How much charge puts ClH¹⁷⁺'s 2pπ level at −50?

An electron in ℝ³ has H = −½Δ − λ(17/r_A + 1/r_B) in atomic units, with A and B fixed 0.3 apart. 2pπ is the lowest level with axial angular momentum 1. We enclose the coupling λ at which its energy is −50.

Bounds are rounded outwards (lower ones down, upper ones up), and the denominator ⟨P·WP⟩ is rounded down. Gaps come from the printed bounds.

Put ξ = (r_A+r_B)/0.3, η = (r_B−r_A)/0.3 and ψ = (x+iy)e^(−1.5ξ)P(ξ,η), with AB along z. Times 2r_Ar_B, the equation becomes LP = λWP, with W = 5.4ξ + 4.8η ≥ 0.6 and
LP = −(ξ²−1)(P_ξξ − 3P_ξ) − 4ξ(P_ξ − 1.5P) − (1−η²)(P_ηη − 2.25P) + 4ηP_η.
L is symmetric for the weight [(ξ²−1)(1−η²)]e^(−3ξ), under which ξ and η are independent, with ⟨ξ⟩ = 7/4, ⟨ξ²⟩ = 10/3, ⟨η²⟩ = 1/5, ⟨η⁴⟩ = 3/35, ⟨η⁶⟩ = 1/21, ⟨η⁸⟩ = 1/33, ⟨η¹⁰⟩ = 3/143 and ⟨η¹²⟩ = 1/65.

λ is the lowest eigenvalue of this problem, and Temple's bound needs a floor ρ under the second. The values of 1/λ are the eigenvalues of the attraction relative to −½Δ + 50. For one charge Z they are (1/10)Z times 1/2 (once), 1/3, 1/4, …, from hydrogen's levels at m = 1. By Weyl's inequality, the sum's second is at most A's second plus B's first. So 1/λ₂ ≤ (17/10)(1/3) + (1/10)(1/2), and ρ = 60/37 will do. Adding the two top ones already gives λ ≥ 10/9.

L acts as
L(1) = 2.25 + 6ξ − 2.25η²,
L(η) = 6.25η + 6ξη − 2.25η³,
L(η²) = −2 + 12.25η² + 6ξη² − 2.25η⁴,
L(η³) = −6η + 20.25η³ + 6ξη³ − 2.25η⁵,
L(η⁴) = −12η² + 30.25η⁴ + 6ξη⁴ − 2.25η⁶,
so P = 13 + 18η + 13η² + 7η³ + 2η⁴ has LP = 3.25 + 78ξ + 70.5η + 108ξη + 106η² + 78ξη² + 101.25η³ + 42ξη³ + 31.25η⁴ + 12ξη⁴ − 15.75η⁵ − 4.5η⁶ and WP = 70.2ξ + 62.4η + 97.2ξη + 86.4η² + 70.2ξη² + 62.4η³ + 37.8ξη³ + 33.6η⁴ + 10.8ξη⁴ + 9.6η⁵.
Then ⟨P·LP⟩/⟨P·WP⟩ ≈ 4617.776/4056.793, the mean, is between 1.13828 and 1.13829, so λ ≤ 1.13829. The residual f = LP − 1.14WP is
3.25 − 2.028ξ − 0.636η − 2.808ξη + 7.504η² − 2.028ξη² + 30.114η³ − 1.092ξη³ − 7.054η⁴ − 0.312ξη⁴ − 26.694η⁵ − 4.5η⁶.
Averaged over η, f² is about 23.713 − 27.371ξ + 8.4415ξ², and its exact coefficients give ⟨f²⟩ ≤ 3.96. The variance is at most ⟨f²/W⟩/⟨P·WP⟩, and W ≥ 0.6 puts that under 3.96/(0.6×4056.793) ≤ 0.00163. Temple's bound, mean − variance/(ρ − mean), is λ ≥ 1.13828 − 0.00163/(60/37 − 1.13829) ≥ 1.1349.

Goerisch's device recovers what W ≥ 0.6 wastes: for any polynomial w, ⟨f²/W⟩ ≤ 2⟨fw⟩ − ⟨Ww²⟩ + ⟨(f−Ww)²⟩/0.6. From 6.60 at w = 0, the best w of degrees (0,1) in ξ and η gives 5.79 (λ ≥ 1.13532), (1,2) gives 2.61 (λ ≥ 1.13694), (1,4) gives 1.09 (λ ≥ 1.13772), (2,6) gives 0.477 (λ ≥ 1.13803) and (4,8) gives 0.414 (λ ≥ 1.13806).

At w = 0, dropping any term but the 13 from 13 + 18η + 13η² + 7η³ + 2η⁴ leaves only λ ≤ 1.27 without 18η, only λ ≤ 1.17 without 13η², [0.92, 1.15] without 7η³ and [1.111, 1.139] without 2η⁴.

Lehmann's method maximizes Temple's bound over all P of given degrees in ξ and η, still with ρ = 60/37. The small w has the same degrees as P, and the large w, which the gap refers to, one more in ξ and two more in η. Each row raises whichever degree turns out to help more.
degrees | λ ≥ (small w) | λ ≥ (large w) | λ ≤ | gap/λ | time
(0,0) | none | 0.820 | 1.302 | 42% | 1 ms
(0,1) | 0.808 | 1.109 | 1.164 | 4.8% | 2 ms
(0,2) | 1.0961 | 1.1329 | 1.1406 | 0.68% | 3 ms
(0,3) | 1.13224 | 1.13740 | 1.13838 | 0.086% | 4 ms
(0,4) | 1.13642 | 1.13800 | 1.13827 | 0.024% | 6 ms
(1,4) | 1.137973 | 1.138156 | 1.138210 | 0.0047% | 20 ms
(1,5) | 1.138081 | 1.138183 | 1.138207 | 0.0021% | 20 ms
(2,5) | 1.1381857 | 1.1382004 | 1.1382045 | 0.00036% | 50 ms
(3,5) | 1.1381982 | 1.1382029 | 1.1382043 | 0.00012% | 0.1 s

By scaling, charges 17 and 1 at the distance 0.3λ have the energy (−50)/λ². By the virial theorem, distance times energy falls as they part, so ClH¹⁷⁺ at 0.3 has 2pπ above (−50)/1.138202 ≥ −43.93.